Bounding H² instead of H: six Pauli strings on two qubits

Each site has a spin ½ with Pauli matrices X, Y, Z, and a string is a product of these. Enclose the lowest eigenvalue E₀ of
  (a) H = Z₁X₂ + Y₁X₂ + X₁Z₂ − Z₁Z₂ − Y₁Z₂ − Z₁Y₂
  (b) H = −Z₁X₂ + 2Y₁X₂ + 2X₁Z₂ + Z₁Z₂ − Y₁Z₂ − Z₁Y₂
  (c) H = −4Z₁X₂ + 3Y₁X₂ + 3X₁Z₂ − 4Z₁Z₂ + 4Y₁Z₂ + Z₁Y₂

Bounds are rounded outwards (lower ones down, upper ones up). Percentages come from the rounded numbers as printed.

(a) A sum Σ aP of mutually anticommuting strings squares to Σ a², so it is at least −√(Σ a²). Splitting the terms into such groups,
  Z₁X₂ + Y₁X₂ ≥ −√(1 + 1) = −√2
  X₁Z₂ − Z₁Z₂ − Y₁Z₂ ≥ −√(1 + 1 + 1) = −√3
  −Z₁Y₂ ≥ −1
and E₀ ≥ −1 − √2 − √3 ≥ −4.1463.

In H², only commuting pairs leave cross terms:
  2(Z₁X₂)(X₁Z₂) = 2Y₁Y₂
  2(Z₁X₂)(−Y₁Z₂) = 2X₁Y₂
  2(Y₁X₂)(X₁Z₂) = −2Z₁Y₂
  2(Y₁X₂)(−Z₁Z₂) = −2X₁Y₂
  2(Y₁X₂)(−Z₁Y₂) = 2X₁Z₂
  2(X₁Z₂)(−Z₁Y₂) = 2Y₁X₂
  2(−Y₁Z₂)(−Z₁Y₂) = 2X₁X₂
So H² = 6 + 2Y₁Y₂ − 2Z₁Y₂ + 2X₁Z₂ + 2Y₁X₂ + 2X₁X₂. Shifting H cancels Z₁Y₂, X₁Z₂ and Y₁X₂: (H − 1)² = 7 + 2Y₁Y₂ − 2Z₁X₂ + 2Z₁Z₂ + 2X₁X₂ + 2Y₁Z₂.

Grouping again,
  −2Z₁X₂ + 2Z₁Z₂ ≤ √(4 + 4) = 2√2
  2Y₁Z₂ + 2Y₁Y₂ ≤ √(4 + 4) = 2√2
  2X₁X₂ ≤ 2
Thus (H − 1)² ≤ 9 + 4√2 and E₀ ≥ −2.8285.

For an upper bound, take the state (unnormalized, with Z = 1 on ↑):
  5|↑↑⟩ + (−4 + 2i)|↑↓⟩ + (−2 + 4i)|↓↑⟩ + 5i|↓↓⟩ on sites 1 and 2, with ⟨X₁Z₂⟩ = −4/9, ⟨Y₁X₂⟩ = 13/45, ⟨Y₁Z₂⟩ = 8/9, ⟨Z₁X₂⟩ = −8/9, ⟨Z₁Y₂⟩ = 4/9, ⟨Z₁Z₂⟩ = 1/9
This gives ⟨H⟩ = −8/9 + 13/45 − 4/9 − 1/9 − 8/9 − 4/9 = −112/45 ≤ −2.4888.

Hence −2.8285 ≤ E₀ ≤ −2.4888, a gap of 14% of the trial energy's depth below the spectrum's mean (at 0). Numerically (uncertified) E₀ ≈ −2.4940, so the lower bound has 98% of the slack.

(b) Grouping the terms,
  −Z₁X₂ + 2Y₁X₂ ≥ −√(1 + 4) = −√5
  2X₁Z₂ + Z₁Z₂ − Y₁Z₂ ≥ −√(4 + 1 + 1) = −√6
  −Z₁Y₂ ≥ −1
and E₀ ≥ −1 − √5 − √6 ≥ −5.6856.

The cross terms are
  2(−Z₁X₂)(2X₁Z₂) = −4Y₁Y₂
  2(−Z₁X₂)(−Y₁Z₂) = −2X₁Y₂
  2(2Y₁X₂)(2X₁Z₂) = −8Z₁Y₂
  2(2Y₁X₂)(Z₁Z₂) = 4X₁Y₂
  2(2Y₁X₂)(−Z₁Y₂) = 4X₁Z₂
  2(2X₁Z₂)(−Z₁Y₂) = 4Y₁X₂
  2(−Y₁Z₂)(−Z₁Y₂) = 2X₁X₂
So H² = 12 − 4Y₁Y₂ + 2X₁Y₂ − 8Z₁Y₂ + 4X₁Z₂ + 4Y₁X₂ + 2X₁X₂. Shifting H cancels Z₁Y₂: (H − 4)² = 28 − 4Y₁Y₂ + 2X₁Y₂ + 8Z₁X₂ − 12X₁Z₂ − 12Y₁X₂ − 8Z₁Z₂ + 2X₁X₂ + 8Y₁Z₂.

Grouping again,
  2X₁X₂ + 8Z₁X₂ − 12Y₁X₂ ≤ √(4 + 64 + 144) = 2√53
  −12X₁Z₂ − 8Z₁Z₂ + 8Y₁Z₂ ≤ √(144 + 64 + 64) = 4√17
  2X₁Y₂ − 4Y₁Y₂ ≤ √(4 + 16) = 2√5
Thus (H − 4)² ≤ 28 + 2√5 + 4√17 + 2√53 and E₀ ≥ −3.9703.

For an upper bound, take the state:
  (5 + i)|↑↑⟩ + (5 − 5i)|↑↓⟩ − 7|↓↑⟩ + (3 − 4i)|↓↓⟩ on sites 1 and 2, with ⟨X₁Z₂⟩ = −14/15, ⟨Y₁X₂⟩ = ⟨Z₁Y₂⟩ = −58/75, ⟨Y₁Z₂⟩ = 4/25, ⟨Z₁X₂⟩ = 41/75, ⟨Z₁Z₂⟩ = −8/25
This gives ⟨H⟩ = −41/75 + 2·(−58/75) + 2·(−14/15) − 8/25 − 4/25 + 58/75 = −11/3 ≤ −3.6666.

Hence −3.9703 ≤ E₀ ≤ −3.6666, a gap of 8.3% of the trial energy's depth below the spectrum's mean (at 0). Numerically E₀ ≈ −3.6775, so the lower bound has 96% of the slack.

(c) Grouping the terms,
  −4Z₁X₂ + 3Y₁X₂ ≥ −√(16 + 9) = −5
  3X₁Z₂ − 4Z₁Z₂ + 4Y₁Z₂ ≥ −√(9 + 16 + 16) = −√41
  Z₁Y₂ ≥ −1
and E₀ ≥ −6 − √41 ≥ −12.4032.

The cross terms are
  2(−4Z₁X₂)(3X₁Z₂) = −24Y₁Y₂
  2(−4Z₁X₂)(4Y₁Z₂) = 32X₁Y₂
  2(3Y₁X₂)(3X₁Z₂) = −18Z₁Y₂
  2(3Y₁X₂)(−4Z₁Z₂) = −24X₁Y₂
  2(3Y₁X₂)(Z₁Y₂) = −6X₁Z₂
  2(3X₁Z₂)(Z₁Y₂) = −6Y₁X₂
  2(4Y₁Z₂)(Z₁Y₂) = 8X₁X₂
So H² = 67 − 24Y₁Y₂ + 8X₁Y₂ − 18Z₁Y₂ − 6X₁Z₂ − 6Y₁X₂ + 8X₁X₂.

Grouping again,
  8X₁X₂ − 6Y₁X₂ ≤ √(64 + 36) = 10
  8X₁Y₂ − 18Z₁Y₂ − 24Y₁Y₂ ≤ √(64 + 324 + 576) = 2√241
  −6X₁Z₂ ≤ 6
Thus H² ≤ 83 + 2√241 and E₀ ≥ −10.6794.

For an upper bound, take the state:
  6|↑↑⟩ + (3 − 3i)|↑↓⟩ + (−4 − 2i)|↓↑⟩ + (6 − 2i)|↓↓⟩ on sites 1 and 2, with ⟨X₁Z₂⟩ = −16/19, ⟨Y₁X₂⟩ = −10/19, ⟨Y₁Z₂⟩ = −8/19, ⟨Z₁X₂⟩ = 2/3, ⟨Z₁Y₂⟩ = −2/3, ⟨Z₁Z₂⟩ = 1/3
This gives ⟨H⟩ = −4·(2/3) + 3·(−10/19) + 3·(−16/19) − 4·(1/3) + 4·(−8/19) − 2/3 = −596/57 ≤ −10.4561.

Hence −10.6794 ≤ E₀ ≤ −10.4561, a gap of 2.1% of the trial energy's depth below the spectrum's mean (at 0). Numerically E₀ ≈ −10.4916, so the lower bound has 84% of the slack.